Anticommutation bounds for the Kitaev model on a triangular trapezohedron

With Pauli matrices X, Y, Z on 8 sites, H is the sum of
3XᵢXⱼ on i–j = 1–2, 3–7, 4–5, 6–8
YᵢYⱼ on i–j = 1–6, 2–8, 3–4, 5–7
2ZᵢZⱼ on i–j = 1–7, 2–3, 4–8, 5–6
Bound its lowest eigenvalue E₀.

Bounds are rounded outwards (lower ones down, upper ones up). Percentages come from the printed bounds.

The 12 terms alone give E₀ ≥ −4×3 − 4×1 − 4×2 = −24. If strings P anticommute in pairs, (Σ cP)² = Σ c². Split H into such groups, and add up their minima:
  3X₁X₂ + Y₁Y₆ + 2Z₁Z₇ ≥ −√14
  3X₃X₇ + Y₃Y₄ + 2Z₂Z₃ ≥ −√14
  3X₄X₅ + Y₅Y₇ + 2Z₅Z₆ ≥ −√14
  3X₆X₈ + Y₂Y₈ + 2Z₄Z₈ ≥ −√14
So E₀ ≥ −4×√14 ≥ −14.96663.

From above, take a stabilizer state with X₁X₂ = X₃X₇ = X₄X₅ = X₆X₈ = −1. The other 8 terms average 0, as each anticommutes with one of these (Y₁Y₆ with X₁X₂, Y₂Y₈ with X₁X₂, Y₃Y₄ with X₃X₇, Y₅Y₇ with X₃X₇, Z₁Z₇ with X₁X₂, Z₂Z₃ with X₁X₂, Z₄Z₈ with X₄X₅, Z₅Z₆ with X₄X₅). So E₀ ≤ −4×3 = −12.

Diagonalization certifies −14.96663 ≤ E₀ ≤ −14.96662. Relative to that upper bound, the groups are <0.001% off and the stabilizer state 20%. A moment bound minimizes ⟨H⟩ requiring only ⟨O†O⟩ ≥ 0, for O in the span of 1 and:
  the 24 single Paulis (3 moments after symmetry): no gain over −24
  the 12 terms, knowing only which anticommute (Lovász): E₀ ≥ −14.96663, <0.001% off
  the terms, with their true products (15 moments): E₀ ≥ −14.96663, <0.001% off
  + all strings on a site or bond (36 moments): E₀ ≥ −14.96663, <0.001% off
  + products of touching terms (57 moments): E₀ ≥ −14.96663, <0.001% off
  + products of any two terms (100 moments, 0.2 s): E₀ ≥ −14.96663, <0.001% off

Uncertified means of each type of term:
term | Lovász | last relaxation | a ground state
XX | −0.802 | −0.802 | −0.802
YY | −0.267 | −0.267 | −0.267
ZZ | −0.534 | −0.535 | −0.535